Casimir bounds for spins 1/2 on a 13-site fragment of the face-centred cubic lattice

All 13 sites have spin s = 1/2. H = Σ J Sᵢ·Sⱼ over 33 bonds:
J = 1 on 1–2, 1–3, 1–4, 1–6, 2–4, 2–5, 2–6, 3–4, 3–7, 3–9, 4–5, 4–6, 4–7, 4–8, 4–9, 4–10, 5–8, 5–10, 6–9, 6–10, 6–11, 6–12, 7–8, 7–9, 8–10, 9–10, 9–11, 9–13, 10–12, 10–13, 11–12, 11–13, 12–13
Bound E₀, the lowest of its 8192 energies, by splitting H into solvable pieces.

Bounds are rounded outwards (lower ones down, upper ones up). Gaps, the slack and its shares come from the printed numbers.

If H is a sum of pieces, E₀ is at least the sum of their lowest eigenvalues. S(A) sums the spins on the sites A, so S(A)² = Σ s(s+1) + 2Σ Sᵢ·Sⱼ. Two such spins of sizes a and b, coupled to c (written a ⊗ b → c), have S(A)·S(B) = [c(c+1) − a(a+1) − b(b+1)]/2. Images are under the 6 symmetries generated by (1 2)(3 5)(7 8)(9 10)(11 12) and (1 3)(2 7)(5 8)(6 9)(12 13).

Minimizing each bond, E₀ ≥ −33×(1/2)×(1/2 + 1) = −24.75. That would need S₄·S(1,2,3,5…10) = −9×0.75 = −6.75, below its minimum −2.75.

A star is a site with some of its neighbours. A linear program shares the couplings among stars:
  0.5 S₄·S(1,2,3,5…10) ≥ −0.5×(1/2)×(9/2 + 1) = −1.375
  0.5 S₆·S(1,2,4,9,10,11,12) ≥ −0.5×(1/2)×(7/2 + 1) = −1.125; likewise S₉·S(3,4,6,7,10,11,13) and S₁₀·S(4,5,6,8,9,12,13)
  0.5 S₁·S(2,3,4,6) ≥ −0.5×(1/2)×(2 + 1) = −0.75 [6 images]
  0.5 S₁₁·S(6,9,12,13) ≥ −0.5×(1/2)×(2 + 1) = −0.75; likewise S₁₂·S(6,10,11,13) and S₁₃·S(9,10,11,12)
Pairs in several pieces get their full J: 2×0.5 = 1 on 1–2, 1–3, 1–4, 1–6, 4–6, 6–9, 6–11, 11–12 (and pairs equivalent by symmetry). So E₀ ≥ −1.375 − 3×1.125 − 6×0.75 − 3×0.75 = −11.5. No weights do better: ⟨Sᵢ·Sⱼ⟩ = −0.25 on 1–2, 1–4, 1–6, 6–11; −0.75 on 1–3; −5/12 on 4–6, 6–9; −0.5 on 11–12 (and images) obeys all such inequalities at this energy. But it makes S(4,6,9,10)² = 3 + 2×(−6×5/12) = −2, below its minimum 0.

Adding triangles and tetrahedra:
  0.5 S(4,6,9,10)² ≥ 0
  0.5 S(1,2,6)² ≥ 0.5×(1/2)×(3/2) = 0.375; likewise S(3,7,9)² and S(5,8,10)²
  0.5 S(1,3,4)² ≥ 0.5×(1/2)×(3/2) = 0.375; likewise S(2,4,5)² and S(4,7,8)²
  0.5 S(6,11,12)² ≥ 0.5×(1/2)×(3/2) = 0.375; likewise S(9,11,13)² and S(10,12,13)²
Subtract the squares' s(s+1) terms, 15.5×0.75 = 11.625. So E₀ ≥ 3×0.375 + 3×0.375 + 3×0.375 − 11.625 = −8.25. Bicliques such as S(4,6)·S(1,2,9,10) gain nothing.

Any state's mean energy bounds E₀ from above. A collinear state with 2, 3, 4, 10, 11 down frustrates 1–6, 2–4, 3–4, 4–10, 5–8, 6–9, 6–12, 7–8, 7–9, 9–13, 12–13 and gives −22×0.25 + 11×0.25 = −2.75. In a coupled state Sᵢ acts as gᵢS(A) (projection theorem), with g = 1 at first. Joining A to B adds the energy K times the product S(A)·S(B), where K = Σ J gᵢgⱼ over the bonds between them:
  Align S(1,7) to 1: g = 1/2.
  Align S(2,8) to 1: g = 1/2.
  Align S(6,13) to 1: g = 1/2.
  Align S(9,12) to 1: g = 1/2.
  Align S(10,11) to 1: g = 1/2.
  S(2,8) with S₅, 1 ⊗ 1/2 → 1/2: product (0.75 − 2 − 0.75)/2 = −1, K = 2×1×(1/2) = 1, energy −1; g scales by (2 − 1)/0.75 = 4/3 and −1/3.
  S(2,5,8) with S₃, 1/2 ⊗ 1/2 → 1: product (2 − 0.75 − 0.75)/2 = 0.25, K = 0, energy 0; g scales by 1/2 and 1/2.
  S(1,7) with S(2,3,5,8), 1 ⊗ 1 → 1: product (2 − 2 − 2)/2 = −1, K = 2×1×(1/3)×(1/2) + 2×1×(1/2)×(1/2) = 5/6, energy −5/6; g scales by 1/2 and 1/2.
  S(6,13) with S(9,12), 1 ⊗ 1 → 1: product (2 − 2 − 2)/2 = −1, K = 4×1×(1/2)×(1/2) = 1, energy −1; g scales by 1/2 and 1/2.
  S(6,9,12,13) with S(10,11), 1 ⊗ 1 → 0: product (0 − 2 − 2)/2 = −2, K = 8×1×(1/4)×(1/2) = 1, energy −2.
  S(1,2,3,5,7,8) with S₄, 1 ⊗ 1/2 → 1/2: product (0.75 − 2 − 0.75)/2 = −1, K = 3×1×(1/4) + 2×1×(1/6) + 1×(−1/12) = 1, energy −1.
So E₀ ≤ −3×1 − 5/6 − 2 = −35/6, with S = 1/2 carried by S(1…5,7,8).

method | certified E₀ | relative gap to −6.4299
33 bonds | ≥ −24.7500 | 285%
+ 961 stars | ≥ −11.5000 | 79%
+ 30 triangles and tetrahedra | ≥ −8.2500 | 28%
+ 102 bicliques | ≥ −8.2500 | 28%
+ mixtures of S(A)², S(B)², S(A)·S(B) on pairs, ≤ 6 connected sites, stars or bicliques (0.2 s) | ≥ −7.4397 | 16%
SDP, ⟨O†O⟩ ≥ 0 for O linear in the spins (17 moments, <0.1 s) | ≥ −10.7678 | 67%
SDP, O quadratic (397 moments, 0.5 s) | ≥ −6.8441 | 6.4%
collinear | ≤ −2.7500 | 57%
coupled | ≤ −5.8333 | 9.3%
diagonalization (blocks ≤ 572, 0.2 s) | −6.4300 to −6.4299 | 0

Uncertified ⟨Sᵢ·Sⱼ⟩, averaged over images, in the ground state (coupled state in brackets): −0.322 (−0.306) on 1–2, −0.326 (−0.306) on 1–3, −0.158 (−0.167) on 1–4, −0.101 (0.000) on 1–6, −0.037 (0.000) on 4–6, −0.218 (−0.250) on 6–9, −0.236 (−0.250) on 6–11, −0.249 (−0.250) on 11–12. The last split's slack, −6.4299 + 8.25 = 1.8201, divides among its pieces by how far their means in that state (from unrounded correlations) exceed their minima:
piece | mean | minimum | share with images
0.5 S(4,6,9,10)² | 0.73 | 0 | 40%
0.5 S(1,2,6)² | 0.60 | 0.375 | 37%
0.5 S(1,3,4)² | 0.483 | 0.375 | 18%
0.5 S(6,11,12)² | 0.404 | 0.375 | 5%

Diagonalization finds S = 1/2 for the ground state. It puts other total spins, led by 3/2, above −5.6473, so at least 0.7826 higher.